The order of the levels of a harmonic trap with a Gaussian dimple

In the continuum in three dimensions, H = −½∇² + V(r) (ħ = 1, unit mass), with V(r) = r²/2 − 5e^(−2r²). A level's label starts with its number of radial nodes plus one. In what order do the lowest levels come, and how short a proof does each step have?

Bounds are rounded outwards (lower ones down, upper ones up), and each staircase's heights away from the curve that it bounds, sometimes with an extra margin. Gaps between levels come from the printed numbers.

At a fixed energy ε, the reduced radial function obeys w″ = Qw, with Q = ℓ(ℓ + 1)/r² + 2(V − ε). By Sturm's theorem its zeros count the sector's levels below ε, and raising Q can only remove zeros. So a staircase above Q can prove that one level is below ε, and a staircase below Q that the next is above. The table lists consecutive levels from a validated integration, with the running number of states, not counting spin. It then gives the uncertified kinetic energy, the gap to the next level, between the middles of their intervals and relative to the lower one's kinetic energy, a separating ε, and the fewest steps found for the two staircases, with at most 60 each and round radii.

level | E between | states | ⟨T⟩ | gap | ε | steps
1s | 0.035 and 0.036 | 1 | 1.65 | 122% | 1 | 5 + 2
1p | 2.046 and 2.047 | 4 | 1.75 | 44% | 2.4 | 12 + 10
2s | 2.812 and 2.813 | 5 | 1.87 | 30% | 3.1 | 16 + 6
1d | 3.369 and 3.370 | 10 | 1.93 | 35% | 3.7 | 10 + 12
2p | 4.046 and 4.047 | 13 | 2.50 | 17% | 4.3 | 23 + 13
1f | 4.460 and 4.461 | 20 | 2.31 | 21% | 4.7 | 14 + 22
3s | 4.946 and 4.947 | 21 | 2.87 | 12% | 5.1 | 43 + 23
2d | 5.289 and 5.290 | 26 | 2.96 | 6.7% | 5.39 | 53 + 23
1g | 5.487 and 5.488 | 35 | 2.77 | – | – | –

Three of these pairs of staircases are written out below. On a step of height ±k², let a be k times its length. Then y = w′/w becomes k(y + k tanh a)/(k + y tanh a) for +k², and k(y − k tan a)/(k + y tan a) for −k². w starts at zero, and the last step adds a zero if it's entered with y < −k. A wall is an infinitely high step, which starts w at zero or ends the count. Each row gives the radius where a step ends, its height (proved in interval arithmetic), a, the new y and the zeros so far. The proof itself uses unrounded a and y.

For 1p < 2.4, Q = 2/r² − 4.8 + r² − 10e^(−2r²), and a staircase above Q must give at least one zero:
r | height | a | y | zeros
0.16 | wall | – | ∞ | 0
0.295 | 63.85 | 1.079 | 10.08 | 0
0.42 | 9.87 | 0.3927 | 5.118 | 0
0.55 | −0.31 | 0.07238 | 3.047 | 0
0.96 | −3.29 | 0.7437 | 0.5416 | 0
1.2 | −2.53 | 0.3817 | −0.08530 | 0
1.45 | −1.89 | 0.3437 | −0.5904 | 0
1.7 | −1.24 | 0.2784 | −1.071 | 0
2 | −0.3 | 0.1643 | −1.719 | 0
2.4 | 1.31 | 0.4578 | −3.446 | 0
3.4 | 6.94 | 2.634 | 2.846 | 1
∞ | wall | – | – | 1

For 2s > 2.4, Q = −4.8 + r² − 10e^(−2r²), and a staircase below Q must give at most one zero:
r | height | a | y | zeros
0.36 | −14.9 | 1.390 | 0.7071 | 0
0.54 | −12.4 | 0.6338 | −1.639 | 0
1.05 | −10.1 | 1.621 | 5.471 | 1
1.3 | −4.9 | 0.5534 | 1.624 | 1
1.55 | −3.5 | 0.4677 | 0.4721 | 1
1.8 | −2.5 | 0.3953 | −0.1668 | 1
2.1 | −1.6 | 0.3795 | −0.7086 | 1
2.45 | −0.4 | 0.2214 | −1.138 | 1
3.2 | 1.2 | 0.8216 | −1.333 | 1
∞ | 5.4 | – | k ≈ 2.324 | 1

For 2s < 3.1, Q = −6.2 + r² − 10e^(−2r²), and a staircase above Q must give at least two zeros:
r | height | a | y | zeros
0.35 | −13.9 | 1.305 | 1.015 | 0
0.5 | −12 | 0.5196 | −0.8275 | 0
0.62 | −10.4 | 0.3870 | −2.392 | 0
0.79 | −8.4 | 0.4927 | −7.089 | 0
1.35 | −4.6 | 1.201 | 1.677 | 1
1.5 | −4 | 0.3000 | 0.8402 | 1
1.65 | −3.5 | 0.2806 | 0.2665 | 1
1.8 | −2.9 | 0.2554 | −0.1713 | 1
1.95 | −2.4 | 0.2324 | −0.5523 | 1
2.1 | −1.7 | 0.1956 | −0.8849 | 1
2.3 | −0.9 | 0.1897 | −1.300 | 1
2.45 | −0.1 | 0.04743 | −1.634 | 1
2.7 | 1.1 | 0.2622 | −2.272 | 1
3 | 2.9 | 0.5109 | −3.954 | 1
3.9 | 9.1 | 2.715 | 3.220 | 2
∞ | wall | – | – | 2

For 1d > 3.1, Q = 6/r² − 6.2 + r² − 10e^(−2r²), and a staircase below Q must give no zeros:
r | height | a | y | zeros
0.56 | 7.9 | 1.574 | 3.063 | 0
0.89 | 0.11 | 0.1094 | 1.544 | 0
2.05 | −1.4 | 1.373 | −0.5796 | 0
2.4 | −0.58 | 0.2666 | −0.9942 | 0
2.85 | 0.6 | 0.3486 | −1.289 | 0
∞ | 2.66 | – | k ≈ 1.631 | 0

For 1d < 3.7, Q = 6/r² − 7.4 + r² − 10e^(−2r²), and a staircase above Q must give at least one zero:
r | height | a | y | zeros
0.42 | wall | – | ∞ | 0
0.67 | 19.77 | 1.112 | 5.526 | 0
0.9 | 2.35 | 0.3526 | 2.722 | 0
1.15 | −1.16 | 0.2693 | 1.429 | 0
1.85 | −2.23 | 1.045 | −0.4328 | 0
2.15 | −1.48 | 0.3650 | −1.039 | 0
2.45 | −0.39 | 0.1873 | −1.690 | 0
2.85 | 1.47 | 0.4850 | −3.073 | 0
3.9 | 8.21 | 3.009 | 3.294 | 1
∞ | wall | – | – | 1

For 2p > 3.7, Q = 2/r² − 7.4 + r² − 10e^(−2r²), and a staircase below Q must give at most one zero:
r | height | a | y | zeros
0.205 | 31.03 | 1.142 | 6.834 | 0
0.32 | 4.08 | 0.2323 | 4.117 | 0
0.44 | −3.67 | 0.2299 | 2.441 | 0
1.55 | −6.59 | 2.849 | 4.499 | 1
1.85 | −4.25 | 0.6185 | 1.188 | 1
2.05 | −3.41 | 0.3693 | 0.3787 | 1
2.25 | −2.73 | 0.3305 | −0.1744 | 1
2.45 | −1.95 | 0.2793 | −0.5962 | 1
2.7 | −1.07 | 0.2586 | −1.026 | 1
3 | 0.16 | 0.1200 | −1.411 | 1
3.5 | 1.82 | 0.6745 | −1.604 | 1
∞ | 5.01 | – | k ≈ 2.238 | 1